A moment bootstrap for the t–J model on the dimerized chain at n = 3/4

Spin-½ electrons move on an infinite one-dimensional lattice with sites A and B in each cell, and the operators c are projected so that no site is doubly occupied. Each cell's bonds, with the far end's cell offset in brackets, are of two types:
  α (strong): A–B, with t = 1, J = 2
  β (weak): B–A(1), with t = 0.8, J = 1.28
Each site has two bonds.

  H = Σ_bonds [−t T_ij + J(S_i·S_j − (1/4) n_i n_j)],

with T_ij = Σ_σ (c†_iσ c_jσ + h.c.), n_i = n_i↑ + n_i↓ and S_i the spin at i. There are n = 3/4 electrons per site, or 3/2 per cell, and e is the ground-state energy per site. Which families of operators raise the lower bound on e most?

Bounds on e are rounded outwards (lower ones down, upper ones up), and a tiny safety margin can shift even round values. Gaps and percentages come from the rounded bounds.

For any operators O_a, the matrix ⟨O_a† O_b⟩ is positive semidefinite. The expectation values (moments) of a ground state averaged over the symmetries of H obey this. So the least energy of all symmetric moments that do, and that have the given density, is a lower bound, which a sum of squares certifies. Sites are named by position, so B1 is site B of cell 1. The equation of motion
  [c↑(A1), H] = −0.8 c↑(B0) − c↑(B1) − 0.32 n(B0) c↑(A1) + 0.64(S(B0)·σ c(A1))↑ + 0.4 n(A1) c↑(B0) − 0.8(S(A1)·σ c(B0))↑ − 0.5 n(B1) c↑(A1) + (S(B1)·σ c(A1))↑ + 0.5 n(A1) c↑(B1) − (S(A1)·σ c(B1))↑
suggests which O to try, with σ the Pauli matrices.

Positive density matrices on single bonds, kept throughout, give e ≥ −1.2701. At that optimum the amplitudes g = ⟨c†_i↑ c_j↑⟩ around a site have Σg² = 0.028² + 0.125² ≈ 0.016, within Pauli's limit ⟨n↑⟩(1 − ⟨n↑⟩) = 0.375 × 0.625 ≈ 0.234. Operators are taken from windows: those of radius 0 to 8, counted in bonds, around the site A0 hold 1, 3, 5, 7, …, 15 and 17 sites. Taking as O every c_i and c†_i in the largest window gains nothing at this precision. That optimum has Σg² = 0.025² + 0.125² ≈ 0.016. The site is empty, spin up or spin down with probabilities 0.250, 0.375 and 0.375, and Cauchy–Schwarz limits Σg² to 0.250 × 0.375 ≈ 0.094.

Upper bounds come from trial states. Uncorrelated sites, filled at random, have energy −369/1600. A Fermi sea with one fixed spin direction on each site in a quadrupled cell (hardly any net spin, densities that differ by up to 0.59 on equivalent sites) gives e ≤ −0.6837. Matrix-product states of bond dimension 16, 40 and 100 give e ≤ −1.0326, −1.0347 and −1.0351. A gap is the distance from a lower bound to −1.0351, relative to the energy −369/1600 + 1.0351 ≈ 0.8045 gained over the uncorrelated sites.

Each round now tries every remaining family and keeps the best. One-site operators fill the window of radius 6, and the others that of radius 5, which has 10 bonds. Here a pair i, j is a bond; a triple i, j, k is any three connected sites; l is two bonds from i; ñ_i = n_i − 2/3. Adjoints and all spin components are included. The 4-site ρ is the density matrix of the sites A0 B0 A1 B1. A ground state also has ⟨[H, O]⟩ = 0, which is tried for number-conserving O of low degree whose equation needs no new moments. Each entry is the rise of the rounded lower bound, in percent of the distance 0.2350 from −1.2701 to the upper bound, and 0 stands for anything under 0.05.
family | new moments at first | round 1 | round 2 | round 3 | round 4
{n_i, S_i, c†_i c_j} | 122 | 2.1 | 0.6 | 0 | 0
c_i c_j | 26 | 0 | 0 | 0 | 0
ñ_i c_j | 89 | 0 | 1.4 | 1.0 | 1.8
S_i c_j | 130 | 68.0 | 4.0 | kept | kept
S_i S_j | 38 | 0 | 0 | 0 | 0
c†_i c_j c_k | 474 | 0 | 1.9 | 2.6 | kept
ñ_i ñ_j c_k | 162 | 0 | 1.0 | 0.3 | 0.5
ñ_i c_l | 84 | 0 | 0.5 | 0.3 | 0.6
S_i c_l | 122 | 0 | 1.5 | 2.0 | 3.3
S_i S_l | 37 | 0 | 0 | 0 | 0
4-site ρ | 56 | 80.0 | kept | kept | kept
⟨[H, O]⟩ = 0 | 0 | no equations | no equations | no equations | 0
Once 4-site ρ is in, the gain from c†_i c_j c_k grows from 0% to 1.9%. Once 4-site ρ is in, the gain from S_i c_l grows from 0% to 1.5%. Most of what S_i c_j offered in round 1 is also supplied by 4-site ρ. Most of what {n_i, S_i, c†_i c_j} offered in round 1 is also supplied by 4-site ρ.

In the ladder each row adds to those above it. The last columns are some uncertified means at one optimum. Sums and limits use their unrounded values.
added | moments | largest matrix | seconds for this solve alone | lower bound | gap | T_ij on α | S_i·S_j on α | n_i n_j on α | T_ij on β | S_i·S_j on β | Σg² | its Cauchy–Schwarz limit
bonds only | 7 | 2 | <0.1 | −1.2701 | 29% | 0.112 | −0.521 | 0.694 | 0.500 | −0.375 | 0.016 | 0.094
c_i | 29 | 17 | <0.1 | −1.2701 | 29% | 0.099 | −0.525 | 0.700 | 0.500 | −0.375 | 0.016 | 0.094
4-site ρ | 85 | 17 | <0.1 | −1.0821 | 5.8% | 0.473 | −0.286 | 0.508 | 0.474 | −0.254 | 0.028 | 0.094
S_i c_j | 201 | 37 | 0.1 | −1.0727 | 4.7% | 0.417 | −0.329 | 0.530 | 0.434 | −0.229 | 0.023 | 0.094
c†_i c_j c_k | 904 | 91 | 2 | −1.0667 | 3.9% | 0.412 | −0.333 | 0.534 | 0.428 | −0.220 | 0.022 | 0.094
S_i c_l | 1345 | 109 | 4 | −1.0590 | 3.0% | 0.416 | −0.331 | 0.532 | 0.429 | −0.209 | 0.022 | 0.094
A spin with two neighbours has Σ_j S_i·S_j ≥ −1. In the row 'c_i', a site holds a spin with probability 0.750, which allows −0.750, yet the sum is −0.900. The later rows respect this to 0.01.

From the bound −1.0590 after round 4, leaving out S_i c_j costs 0.0155; c_i costs 0.0107; c†_i c_j c_k costs 0.0090; S_i c_l costs 0.0077; 4-site ρ costs 0.0027.

The gap 0.0239 of the best bound splits among the terms of H by the difference of their uncertified means:
term | coefficient per site | mean in the bound | in the best trial state | part of the gap
T_ij on α bonds | −0.5 | 0.4155 | 0.4127 | 0.001
S_i·S_j on α bonds | 1 | −0.3307 | −0.3379 | −0.007
n_i n_j on α bonds | −0.25 | 0.5318 | 0.5358 | −0.001
T_ij on β bonds | −0.4 | 0.4286 | 0.4108 | 0.007
S_i·S_j on β bonds | 0.64 | −0.2090 | −0.1705 | 0.025
n_i n_j on β bonds | −0.16 | 0.5149 | 0.5220 | −0.001

Result: −1.0590 ≤ e ≤ −1.0351, a gap of 3.0%. The best mean-field energy found, −0.6837, is too high by 0.3514 to 0.3753.